Delsarte–Yudin bounds for 56 particles on the sphere S³ with the Gaussian core exp(−3r²)

N = 56 classical particles lie on the unit sphere in ℝ⁴, and r is the chord between two. The energy E sums exp(−3r²) over all 1540 pairs, and E₀ is its minimum.

Bounds are rounded outwards (lower ones down, upper ones up). Gaps come from the printed bounds, and shares of the gap are rounded so that they add up.

With t = x·y = 1 − r²/2, a pair has f(t) = exp(6t − 6). The zonal polynomials of S³ are P₁ = t, P₂ = (4t² − 1)/3, P₃ = 2t³ − t, P₄ = (16t⁴ − 12t² + 1)/5, P₅ = (16t⁵ − 16t³ + 3t)/3, P₆ = (64t⁶ − 80t⁴ + 24t² − 1)/7, … By the addition theorem, each structure factor S_k = 1 + (1/28) Σ_pairs P_k(t) is a sum of squares. For h = Σ c_k P_k,
E = 1568 c₀ − 28 h(1) + Σ_pairs (f − h) + 28 Σ_(k≥1) c_k S_k,
so E₀ ≥ 1568 c₀ − 28 h(1) if h ≤ f and c₁, c₂, … ≥ 0.

Where should h touch f? The uniform moments are ⟨t^j⟩ = 0, 1/4, 0, 1/8, 0, 5/64, 0, 7/128, 0, … If S₁ to S_m vanished, a particle's 55 partners would have Σ t^j = 56⟨t^j⟩ − 1 = −1, 13, −1, 6, −1, 27/8, −1, 33/16, −1, … up to j = m. Rule m, the Gauss or Radau quadrature for these sums, puts w partners at each root t of a polynomial. As f's derivatives are nonnegative, its Hermite interpolant there is an h ≤ f. Each has c_k ≥ 0, and proves E₀ ≥ 28 Σ w f. The last column is the rule's own 1 + Σ w P_(m+1)(t), which no real configuration can make negative. All entries are calculated from the unrounded t and w.
m | polynomial | t (w) | f(t) | lower bound | S_(m+1)
1 | 55t + 1 | −0.018 (55) | 0.002223 | 3.4 | −17
2 | (t + 1)(9t − 2) | −1 (10.82), 2/9 (44.18) | 6.144×10⁻⁶, 0.009404 | 11.6 | −19
3 | 17t² + t − 4 | −0.515 (26.86), 0.457 (28.14) | 0.0001125, 0.03836 | 30.3 | −9.2
4 | (t + 1)(12t² − 3t − 2) | −1 (3.77), −0.302 (29.87), 0.552 (21.36) | 6.144×10⁻⁶, 0.0004050, 0.06800 | 41.0 | −9.3
5 | 42t³ + 6t² − 19t − 1 | −0.723 (12.94), −0.052 (26.64), 0.632 (15.41) | 3.238×10⁻⁵, 0.001813, 0.1101 | 48.87 | −5.0
6 | (t + 1)(72t³ − 12t² − 27t + 2) | −1 (1.65), −0.573 (16.81), 0.073 (23.7), 2/3 (12.84) | 6.144×10⁻⁶, 7.976×10⁻⁵, 0.003835, 0.1353 | 51.22 | −3.9
7 | 104t⁴ + 40t³ − 63t² − 15t + 4 | −0.837 (6.19), −0.401 (17.34), 0.167 (20.17), 0.686 (11.3) | 1.635×10⁻⁵, 0.0002238, 0.006758, 0.1519 | 52.009 | −0.24
8 | (t + 1)(160t⁴ + 56t³ − 96t² − 21t + 6) | −1 (0.2), −0.819 (6.43), −0.389 (17.16), 0.171 (19.96), 0.687 (11.25) | 6.144×10⁻⁶, 1.823×10⁻⁵, 0.0002399, 0.006932, 0.1525 | 52.024 | 5.9
At m = 9, 16t⁵ + 240t⁴ + 80t³ − 144t² − 33t + 9 has a root outside (−1, 1). Rule 8 has S₁₀ = 3.4, S₁₁ = −3.5, S₁₂ = 0.67, S₁₃ = 0.98, S₁₄ = 0.98.

For an explicit h of degree 5, round the nodes to −0.7, −0.7, −0.1, −0.1, 0.6, 0.6 (doubled where h is tangent). Calculated unrounded and shown to 5 decimals, f's divided differences are
order 0: 0.00004, 0.00004, 0.00136, 0.00136, 0.09072, 0.09072
order 1: 0.00022, 0.00221, 0.00816, 0.12765, 0.54431
order 2: 0.0033, 0.00993, 0.1707, 0.59522
order 3: 0.01104, 0.12367, 0.60645
order 4: 0.08664, 0.37137
order 5: 0.21902
h = 0.00004 + 0.00022(t + 0.7) + 0.0033(t + 0.7)² + 0.01104(t + 0.7)²(t + 0.1) + 0.08664(t + 0.7)²(t + 0.1)² + 0.21902(t + 0.7)²(t + 0.1)²(t − 0.6)
= 0.00213 + 0.00786t + 0.00947t² + 0.11024t³ + 0.30566t⁴ + 0.21902t⁵
= 0.04271 + 0.13143 P₁ + 0.17904 P₂ + 0.16463 P₃ + 0.09552 P₄ + 0.04107 P₅.
Here f − h = (t + 0.7)²(t + 0.1)²(t − 0.6)² f⁽⁶⁾(ξ)/720 ≥ 0, h(1) = 0.6544 and E₀ ≥ 48.6.

Rule 8 violates S₁₁ ≥ 0. Linear programs go further, with h ≤ f proved in interval arithmetic.
degree | k > 8 held at S_k ≈ 0 | nearest shells t (w) with w ≥ 0.01, uncertified | lower bound | next S_k ≤ −0.002 (k ≤ 26) | seconds
11 | 11 | −0.255 (11.36), 0.197 (18.26), 0.689 (11.01) | 52.076 | S₁₂ = −1.3 | 0.04
12 | 11, 12 | −0.163 (8.87), 0.208 (17.15), 0.69 (10.94) | 52.082 | S₁₃ = −1.7 | 0.04
13 | 11, 12, 13 | 0.027 (10.25), 0.26 (11.85), 0.692 (10.69) | 52.115 | S₁₈ = −0.26 | 0.04
18 | 11, 12, 13, 18 | 0.012 (9.91), 0.255 (12.47), 0.692 (10.7) | 52.115 | S₂₁ = −0.033 | 0.05
26 | 11, 12, 13, 18, 21 | 0.014 (9.92), 0.256 (12.41), 0.692 (10.7) | 52.115 | – | 0.07

The best of 1000 numerical descents has, numerically, 29 kinds of site, with t from −0.94 to 0.762. Its verified energy gives 52.115 ≤ E₀ ≤ 52.263. Random positions average 78.05, so the correlation energy (the amount that the upper bound saves) is 25.79. Relative to the correlation energy, the gap is 189% at degree 1, 158% at 2, 85% at 3, 44% at 4, 13% at 5, 4.0% at 6, 0.98% at 7, 0.93% at 8, 0.73% at 11, 0.70% at 12, 0.57% at 13, 0.57% at 18 and 0.57% at 26.

Of the remaining gap of 0.148, Σ (f − h) supplies 49.1% (all shares are uncertified, and from unrounded values). Here the trial's pairs are assigned to the relaxed optimum's nearest shell in t:
r | partners, relaxed | partners, trial | share of gap
0.784 | 10.7 | 11.39 | 38.2%
1.220 | 12.4 | 12.07 | 4.0%
1.404 | 9.92 | 8.68 | 0.2%
1.580 | 0.15 | 4.82 | under 0.1%
1.664 | 12.6 | 8.07 | 0.2%
1.807 | 5.07 | 6.04 | 0.9%
1.935 | 4.13 | 3.93 | 5.6%
The S_k supply 50.9%, with 13.1% from those that the next table leaves out. Forbidding P_k at degree 26 adds the last column to the relative gap. A 0 means zero within the solvers' tolerance.
k | c_k | relaxed S_k | trial S_k | share of gap | loss
1 | 0.149 | 0 | 5.7×10⁻⁸ | under 0.1% | 201%
2 | 0.214 | 0 | 8.8×10⁻⁵ | 0.4% | 176%
5 | 0.0818 | 0 | 0.0081 | 12.6% | 36%
6 | 0.0338 | 0 | 0.0055 | 3.6% | 11%
7 | 0.0101 | 0 | 0.022 | 4.3% | 2.7%
8 | 0 | 0.87 | 1.6 | 0% | 0
9 | 0 | 4.7 | 4.0 | 0% | 0
10 | 0 | 1.7 | 0.98 | 0% | 0
11 | 0.00177 | 0 | 0.25 | 8.3% | 0.27%
13 | 0.000854 | 0 | 0.53 | 8.6% | 0.11%

No slack term can exceed the gap, so a ground state has S₁ ≤ 0.148/(28c₁) ≤ 0.036, or |Σx| ≤ 1.5.